Proving the ground-state spin of a star with 6 arms as a site energy varies

The seven sites have one orbital each, and the six bonds are 1–2, 1–3, 1–4, 1–5, 1–6 and 1–7. The Hamiltonian is H = −t Σ hᵢⱼ + U Σ nᵢ↑nᵢ↓, where hᵢⱼ = Σσ (c†ᵢσ cⱼσ + h.c.) hops along a bond. Here t = 1 and U = 4, so energies are in units of t.

Let H(λ) be this Hamiltonian with the energy of sites 3, 4 and 5 lowered by λ. E(S) is the finite model's lowest energy with seven electrons and total spin S. Which spin is lowest at each point of 2 ≤ λ ≤ 5?

Lower bounds are rounded down, intervals where the spin is proved are rounded inwards, and those that contain a crossing outwards. Percentages come from the printed intervals.

Values on a grid prove nothing in between, but each E is a minimum of functions linear in λ, and so is concave. It therefore lies above the chord through any two lower bounds, between their points, and below the straight line ⟨H(λ)⟩ of any one trial state, whose slope is that state's occupation of the shifted sites, with a minus sign. The lower bounds below come from verified Cholesky factorizations (the numbers of multiplets are 784 for S = 1/2 and 48 for S = 5/2; 2.1 s in all), and the lines from the lowest state at each point, rounded upwards.

λ | E(1/2) ≥ | line above E(1/2) | E(5/2) ≥ | line above E(5/2) | other spins ≥
2 | −8.4594 | −1.8205 − 3.3194λ | −8.8671 | −2.4922 − 3.1873λ | −8.6794
3 | −11.8811 | −1.0418 − 3.613λ | −12.1205 | −2.1435 − 3.3256λ | −12.0320
3.5 | −13.7345 | −0.4152 − 3.8054λ | −13.8034 | −1.8802 − 3.4065λ | −13.7811
3.6 | −14.1171 | −0.2654 − 3.8476λ | −14.1449 | −1.8209 − 3.4232λ | −14.1367
3.65 | −14.3101 | −0.1864 − 3.8694λ | −14.3162 | −1.7905 − 3.4316λ | −14.3152
3.7 | −14.5136 | 2.5101 − 4.6009λ | −14.4880 | −1.7597 − 3.44λ | −14.5136
3.8 | −15.0233 | 4.671 − 5.1826λ | −14.8329 | −1.6968 − 3.4568λ | −14.9424
5 | −21.4254 | 5.9749 − 5.48λ | −19.0974 | −0.8761 − 3.6442λ | −20.2634

The lines above E(1/2) from λ = 3.8 and 5 meet at λ ≈ 4.38433, at a height of −18.0512. The nearest rival chord, under the other spins, is at −17.5334 there and clears both ends too, so S = 1/2 on that whole interval. Between λ = 3.8 and 3.7, the chord under the other spins minus the line 4.671 − 5.1826λ above E(1/2) goes from 0.08048 to −0.00898, which gives S = 1/2 from 3.8 down to 3.711. The points were chosen one at a time, each near the middle of a long stretch that was still open. Using every interval's chords and the lines from its two ends, they decide this much:

point added | proved | share of the range left open
2 and 5 | S = 5/2 on (2, 2.27); S = 1/2 on (4.29, 5) | 67%
3 | S = 5/2 on (2, 3.11); S = 1/2 on (4.15, 5) | 35%
3.5 | S = 5/2 on (2, 3.52); S = 1/2 on (4, 5) | 16%
3.8 | S = 5/2 on (2, 3.54); S = 1/2 on (3.74, 5) | 6.7%
3.6 | S = 5/2 on (2, 3.61); S = 1/2 on (3.74, 5) | 4.3%
3.7 | S = 5/2 on (2, 3.62); S = 1/2 on (3.71, 5) | 3.0%
3.65 | S = 5/2 on (2, 3.651); S = 1/2 on (3.702, 5) | 1.7%

The sextet and the doublet cross somewhere in 3.651 ≤ λ ≤ 3.702. At λ = 3.7 their lines' slopes are −3.44 and −4.6009, so raising λ favours the doublet.